Stability against breakup of charges (+2, +1, −1, −1, −1) of masses (5, 2, 2, 1, 1)

Five point charges move in continuous three-dimensional space, with H = Σ pᵢ²/2mᵢ + Σᵢ<ⱼ qᵢqⱼ/rᵢⱼ and ħ = 1. Particles 1 to 5 have charges +2, +1, −1, −1, −1 and masses 5, 2, 2, 1, 1. E is the bottom of the spectrum, at zero total momentum, with identical particles symmetric in space. Labels such as 13 name groups of particles. Is there a bound state, and by how much?

All bounds are rounded outwards (lower ones down, upper ones up), with T and the required −V rounded up. Percentages come from the printed numbers and, except the first trial function's, are rounded down.

By the HVZ theorem the continuum starts at the lowest breakup into two fragments. A trial energy proves binding only against lower bounds on those. A fragment with no attraction counts as 0, and a pair with attraction −g/r and ν = 1/mᵢ + 1/mⱼ has −g²/(2ν). Triples are bounded below by a verified local energy (Barta) or by their pairs, and quadruples by a splitting into triples. Upper bounds come from Gaussians or from their own breakups. Rounded outwards:
13: g = 2, ν = 0.7, energy [−2.8572, −2.8571]
14, 15: g = 2, ν = 1.2, energy [−1.6667, −1.6666]
23: g = 1, ν = 1, energy −0.5
24, 25: g = 1, ν = 1.5, energy [−0.3334, −0.3333]
123: [−2.8615, −2.8571], not shown to be below its pair 13
124, 125: [−1.6697, −1.6666], not shown to be below its pair 14
134, 135: [−3.4216, −3.4107], at least 19% below its pair 13
145: [−2.4128, −2.4082], at least 44% below its pair 14
234, 235: [−0.5008, −0.5000], not shown to be below its pair 23
245: [−0.3505, −0.3483], at least 4.4% below its pair 24
1234, 1235: [−3.4636, −3.4107]
1245: [−2.4584, −2.4082]
1345: [−3.5337, −3.4415]
2345: [−0.5860, −0.5000]

The breakups, up to symmetry, are:
fragments | their charges | energy
134 + 25 | 0, 0 | [−3.7550, −3.7440]
1345 + 2 | −1, +1 | [−3.5337, −3.4415]
1234 + 5 | +1, −1 | [−3.4636, −3.4107]
245 + 13 | −1, +1 | [−3.2077, −3.2054]
145 + 23 | 0, 0 | [−2.9128, −2.9082]
123 + 45 | +2, −2 | [−2.8615, −2.8571]
1245 + 3 | +1, −1 | [−2.4584, −2.4082]
234 + 15 | −1, +1 | [−2.1675, −2.1666]
124 + 35 | +2, −2 | [−1.6697, −1.6666]
2345 + 1 | −2, +2 | [−0.5860, −0.5000]
345 + 12 | −3, +3 | 0
The lowest is 134 + 25.

A first trial function is exp(−Σ aᵢⱼrᵢⱼ²), with a₁₃ = 2.2, a₁₄ = a₁₅ = 0.12, a₂₃ = 0.018, a₂₄ = a₂₅ = 0.045 and the rest zero. Its kinetic energy is (3/2)Σaν ≈ (3/2)(2.2 × 0.7 + 2 × 0.12 × 1.2 + 0.018 × 1 + 2 × 0.045 × 1.5) ≈ 2.97. Each ⟨1/r⟩ is √(8/(πΩ)), where Ω is the pair's resistance in a network of conductances aᵢⱼ: Ω₁₂ = 12.00, Ω₁₃ = 0.4516, Ω₁₄ = Ω₁₅ = 6.953, Ω₂₃ = 12.26, Ω₂₄ = Ω₂₅ = 12.41, Ω₃₄ = Ω₃₅ = 7.352, Ω₄₅ = 12.12. The potential energy is 2 × 0.4607 − 2 × 2.375 − 4 × 0.6052 − 0.4557 − 2 × 0.4530 + 2 × 0.5885 + 0.4584 ≈ −5.98. The total, about −3.01, is 20% short of −3.7550.

Sums of such Gaussians, symmetrized and with every aᵢⱼ locally optimized as a random search adds terms, under a growing cap on their widths, give in ball arithmetic the upper bounds U. Margins are relative, and rounded down.
Gaussians | U | margin below −3.7550 | below −3.7440 (no proof) | seconds
1 | −3.10 | −17.5% | −17.3% | 0.03
4 | −3.63 | −3.33% | −3.05% | 0.2
12 | −3.74 | −0.400% | −0.107% | 0.7
35 | −3.7951 | 1.06% | 1.36% | 2.3
100 | −3.8061 | 1.36% | 1.65% | 7.3
300 | −3.8081 | 1.41% | 1.71% | 41

U first passes −3.7550 with 35 Gaussians. The system is bound, by at least 0.0531. A separate splitting of H into triples gives E ≥ −4.298, so the binding energy is at most 0.554.

In the last trial state (⟨1/r⟩ is rounded so as to raise the energy, and ⟨r⟩ is uncertified):
pairs | qᵢqⱼ | ⟨1/r⟩ | ⟨r⟩ | ⟨r⟩ of the pair alone
12 | +2 | 0.46218 | 2.72 | –
13 | −2 | 2.6873 | 0.573 | 0.525
14, 15 | −2 | 0.86703 | 1.98 | 0.900
23 | −1 | 0.47515 | 2.74 | 1.50
24, 25 | −1 | 0.56797 | 2.56 | 2.25
34, 35 | +1 | 0.72731 | 2.08 | –
45 | +1 | 0.45863 | 2.93 | –
Its potential energy is thus V ≤ −7.6162, and its kinetic energy is found to be T ≤ 4.3684/m₁ + 0.27487/m₂ + 3.6567/m₃ + 0.48437/m₄ + 0.48437/m₅. For other masses the same state, best dilated, gives E ≤ −V²/(4T). That proves binding if it's below each breakup whose fragments don't have opposite charges, since a 1/r tail binds any that do. For a fragment of three or more, lighter particles keep the lower bound, and ones f times as heavy at worst multiply it by f. For example:
change | T | E ≤ | those breakups ≥ | verdict
m₁ × 0.8 | 4.0267 | −3.601 | −3.755 (134 + 25) | undecided
m₁ × 1.25 | 3.6335 | −3.991 | −4.611 (134 + 25) | undecided
m₂ × 0.8 | 3.8426 | −3.773 | −3.730 (134 + 25) | bound
m₂ × 1.25 | 3.7808 | −3.835 | −3.779 (134 + 25) | bound
m₃ × 0.8 | 4.2653 | −3.399 | −3.755 (134 + 25) | undecided
m₃ × 1.25 | 3.4426 | −4.212 | −4.611 (134 + 25) | undecided
m₄ × 0.8 | 3.9293 | −3.690 | −3.755 (134 + 25) | undecided
m₄ × 1.25 | 3.7114 | −3.907 | −4.611 (134 + 25) | undecided
m₄ and m₅ × 0.8 | 4.0504 | −3.580 | −3.708 (134 + 25) | undecided
m₄ and m₅ × 1.25 | 3.6145 | −4.012 | −4.662 (134 + 25) | undecided
At the original masses it's enough that −V ≥ 7.5632 > √(4 × 3.8083 × 3.7550). The repulsions add up to at most 2.838 and can only raise thresholds, so they could all be 1.8% stronger.